From D towards DQG, one inequality at a time: Ga₂⁺, (5e, 8o)

The bond length is set to 2.81 Å. H is the Coulomb Hamiltonian of 5 electrons in the 8 natural orbitals of a ²Ag CASSCF/cc-pVDZ solution, with 28 inner orbitals (7 ag, 1 b₁g, 3 b₂g, 3 b₃g, 1 au, 7 b₁u, 3 b₂u, 3 b₃u) kept full. This finite model is defined by its integrals in double precision, and its lower bounds say nothing about the continuum.

Orbitals (D2h labels; main atomic weights):
1 (ag): σ; Ga 4s 88%, Ga 4p 10%
2 (b₁u): σ*; Ga 4s 90%, Ga 4p 9%
3 (ag): σ; Ga 4p 88%, Ga 4s 11%
4 (b₂u), 5 (b₃u): π; Ga 4p 90%, non-valence 10%
6 (b₂g), 7 (b₃g): π*; Ga 4p 94%
8 (b₁u): σ*; Ga 4p 82%, Ga 4s 9%

The determinant Φ with occupations |22100000⟩ and unpaired spins up lies at −3846.2065 hartree. E is H's lowest doublet eigenvalue, in millihartree (mEh) from there, and −E will be called the correlation energy. Starting from the D lower bound, how much does each short violated inequality of type Q or G buy?

Energy bounds are rounded outwards (lower ones down, upper ones up). The gaps and percentages that follow come from the printed numbers.

⟨H⟩ is linear in the one- and two-electron density matrices (the moments), so its minimum under conditions that every state obeys is a lower bound, here certified in interval arithmetic. The minimizing moments are called the optimum. With annihilators a, occupations n = a†a and their total N, ⟨B†B⟩ ≥ 0 for any linear combination B of monomials aa (D), a†a† (Q) or a†a (G). With S_z = S = 1/2, the sum rules are ⟨X(N↑ − 3)⟩ = ⟨X(N↓ − 2)⟩ = ⟨XS₊⟩ = 0 for X = 1 or a†a.

Full CI (132 ²Ag functions) gives a state Ψ with the leading weights |22100000⟩ 0.906, |21100001⟩ 0.016, |11101100⟩ 0.014, |11110010⟩ 0.014, |20120000⟩ 0.0061, |20102000⟩ 0.0061 and occupations 1.942, 1.892, 0.993, 0.039, 0.039, 0.034, 0.034, 0.026. Ψ proves E ≤ −62.18 and is numerically exact, so a lower bound's gap to that is its own slack. D gives E ≥ −893.1, a gap of 1336% of the correlation energy, and DQG gives E ≥ −68.54 (10%, in 0.5 s). Each step below finds a few monomials that expose a violation in the last optimum, imposes the condition on all their combinations (a small block of its matrix), and minimizes again. Progress is given as a share of the way from D to DQG. Moments are uncertified, and those of the D optimum include the occupations 2.268, 2.458, 0.210, 0.012, 0.012, 0.012, 0.012, 0.016.

Step 1. The optimum violates G on orbitals 1 [σ] and 2 [σ*]. Take B₁ = a†₁↑a₂↓ and B₂ = a†₂↑a₁↓.
rounded mean of | Ψ | D
B₁†B₁ = (1−n₁↑)n₂↓ = n₂↓ − n₁↑n₂↓ | 0.011 | 0.060
B₂†B₂ = n₁↓(1−n₂↑) = n₁↓ − n₁↓n₂↑ | 0.029 | −0.002
B₁†B₂ = a†₂↓a₁↑a†₂↑a₁↓ = −a†₂↑a†₂↓a₁↓a₁↑ | −0.016 | 1.788
The last column's −0.002 for B₂ is already impossible, and the cross term makes it worse. For B = B₁ − B₂, ⟨B†B⟩ = 0.060 − 0.002 − 2×1.788 = −3.518, against 0.072 in Ψ. Then E ≥ −654.8, up by 238.3, and 29% of the way.

Step 2. The optimum violates G on orbitals 1 [σ] and 2 [σ*]. For B = a†₁↑a₂↑, B†B = (1−n₁↑)n₂↑ = n₂↑ − n₁↑n₂↑ has the mean 0.025 in Ψ, but −1.144 in that optimum. Then E ≥ −580.0, up by 74.8, and 38% of the way.

Step 3. The optimum violates G on orbitals 1 [σ], 2 [σ*] and 3 [σ]. Take B₁ = a†₁↓a₂↓ and B₂ = a†₂↑a₃↑.
rounded mean of | Ψ | after step 2
B₁†B₁ = (1−n₁↓)n₂↓ = n₂↓ − n₁↓n₂↓ | 0.029 | 0.034
B₂†B₂ = (1−n₂↑)n₃↑ = n₃↑ − n₂↑n₃↑ | 0.045 | −0.285
B₁†B₂ = a†₂↓a₁↓a†₂↑a₃↑ = −a†₂↑a†₂↓a₃↑a₁↓ | −0.008 | 0.932
The last column's −0.285 for B₂ is already impossible, and the cross term makes it worse. For B = B₁ − B₂, ⟨B†B⟩ = 0.034 − 0.285 − 2×0.932 = −2.115, against 0.090 in Ψ. Then E ≥ −536.5, up by 43.5, and 43% of the way.

Step 4. The optimum violates G on orbital 2 [σ*]. For B = a†₂↑a₂↓, B†B = (1−n₂↑)n₂↓ = n₂↓ − n₂↑n₂↓ has the mean 0.019 in Ψ, but −0.435 in that optimum. Then E ≥ −512.3, up by 24.2, and 46% of the way.

Step 5. The optimum violates Q on orbitals 1 [σ] and 2 [σ*]. For B = a†₁↑a†₂↓, B†B = (1−n₁↑)(1−n₂↓) = 1 − n₁↑ − n₂↓ + n₁↑n₂↓ has the mean 0.015 in Ψ, but −0.382 in that optimum. Then E ≥ −480.0, up by 32.3, and 50% of the way.

Step 6. The optimum violates G on orbitals 1 [σ], 2 [σ*] and 3 [σ]. Take B₁ = a†₃↑a₂↑ and B₂ = a†₁↑a₂↑.
rounded mean of | Ψ | after step 5
B₁†B₁ = n₂↑(1−n₃↑) = n₂↑ − n₂↑n₃↑ | 0.020 | 0.466
B₂†B₂ = (1−n₁↑)n₂↑ = n₂↑ − n₁↑n₂↑ | 0.025 | 0.000
B₁†B₂ = −n₂↑a†₁↑a₃↑ | −0.015 | 0.753
In the last column B₂ has a mean square of about zero, which by Cauchy–Schwarz leaves no room for such a cross term. For B = B₁ − B₂, ⟨B†B⟩ = 0.466 + 0.000 − 2×0.753 = −1.040, against 0.075 in Ψ. Then E ≥ −465.0, up by 15.0, and 52% of the way.

Step 7. The optimum violates Q on orbitals 1 [σ] and 2 [σ*]. Take B₁ = a†₁↑a†₂↓ and B₂ = a†₁↓a†₂↑.
rounded mean of | Ψ | after step 6
B₁†B₁ = (1−n₁↑)(1−n₂↓) = 1 − n₁↑ − n₂↓ + n₁↑n₂↓ | 0.015 | 0.000
B₂†B₂ = (1−n₁↓)(1−n₂↑) = 1 − n₁↓ − n₂↑ + n₁↓n₂↑ | 0.017 | −0.079
B₁†B₂ = a₂↓a₁↑a†₁↓a†₂↑ = a†₁↓a†₂↑a₂↓a₁↑ | −0.014 | 0.355
The last column's −0.079 for B₂ is already impossible, and the cross term makes it worse. For B = B₁ − B₂, ⟨B†B⟩ = 0.000 − 0.079 − 2×0.355 = −0.789, against 0.060 in Ψ. Then E ≥ −451.0, up by 14.0, and 54% of the way.

Step 8. The optimum violates Q on orbitals 1, 3 [σ]. Take B₁ = a†₁↓a†₃↑ and B₂ = a†₁↑a†₁↓.
rounded mean of | Ψ | after step 7
B₁†B₁ = (1−n₁↓)(1−n₃↑) = 1 − n₁↓ − n₃↑ + n₁↓n₃↑ | 0.004 | −0.023
B₂†B₂ = (1−n₁↑)(1−n₁↓) = 1 − n₁↑ − n₁↓ + n₁↑n₁↓ | 0.012 | −0.042
B₁†B₂ = (1 − n₁↓)a†₁↑a₃↑ | 0.006 | 0.475
The last column's −0.042 for B₂ is already impossible, and the cross term makes it worse. For B = B₁ − B₂, ⟨B†B⟩ = −0.023 − 0.042 − 2×0.475 = −1.015, against 0.004 in Ψ. Then E ≥ −437.7, up by 13.3, and 55% of the way.

Step 9. The optimum violates G on orbitals 1 [σ], 2 [σ*] and 3 [σ]. Take B₁ = a†₁↑a₂↓ and B₂ = a†₂↑a₃↓.
rounded mean of | Ψ | after step 8
B₁†B₁ = (1−n₁↑)n₂↓ = n₂↓ − n₁↑n₂↓ | 0.011 | 0.051
B₂†B₂ = (1−n₂↑)n₃↓ = n₃↓ − n₂↑n₃↓ | 0.002 | −0.021
B₁†B₂ = a†₂↓a₁↑a†₂↑a₃↓ = −a†₂↑a†₂↓a₃↓a₁↑ | 0.000 | −0.346
The last column's −0.021 for B₂ is already impossible, and the cross term makes it worse. For B = B₁ + B₂, ⟨B†B⟩ = 0.051 − 0.021 − 2×0.346 = −0.662, against 0.013 in Ψ. Then E ≥ −422.5, up by 15.2, and 57% of the way.

Step 10. The optimum violates G on orbitals 1 [σ], 2 [σ*], 5 [π] and 6 [π*]. Take B₁ = a†₆↑a₅↑ and B₂ = a†₁↑a₂↑.
rounded mean of | Ψ | after step 9
B₁†B₁ = n₅↑(1−n₆↑) = n₅↑ − n₅↑n₆↑ | 0.019 | 0.199
B₂†B₂ = (1−n₁↑)n₂↑ = n₂↑ − n₁↑n₂↑ | 0.025 | 0.043
B₁†B₂ = a†₅↑a₆↑a†₁↑a₂↑ = a†₁↑a†₅↑a₆↑a₂↑ | −0.006 | −0.376
In the last column the cross term's size exceeds the Cauchy–Schwarz limit √(0.199×0.043) = 0.093. For B = B₁ + B₂, ⟨B†B⟩ = 0.199 + 0.043 − 2×0.376 = −0.510, against 0.032 in Ψ. Then E ≥ −422.2, up by 0.3, and 57% of the way.

Some later steps, taken in the same way:
step | type | the block's lowest eigenvalue | E ≥ | of the way | gap over −E
15 | Q | −0.19 | −386.0 | 61% | 521%
20 | G | −0.26 | −363.0 | 64% | 484%
30 | G | −0.14 | −316.9 | 70% | 410%
40 | G | −0.12 | −292.2 | 73% | 370%

At step 10, withdrawing the block of step 1, 2, 3, 4, 5, 6, 7, 8, 9 or 10 would cost 79.5, under 0.1, 9.0, under 0.1, under 0.1, 6.1, 30.4, 14.6, 14.8 or 0.3 mEh. After step 40, the whole matrices still have an eigenvalue of −0.24 in Q and −0.85 in G.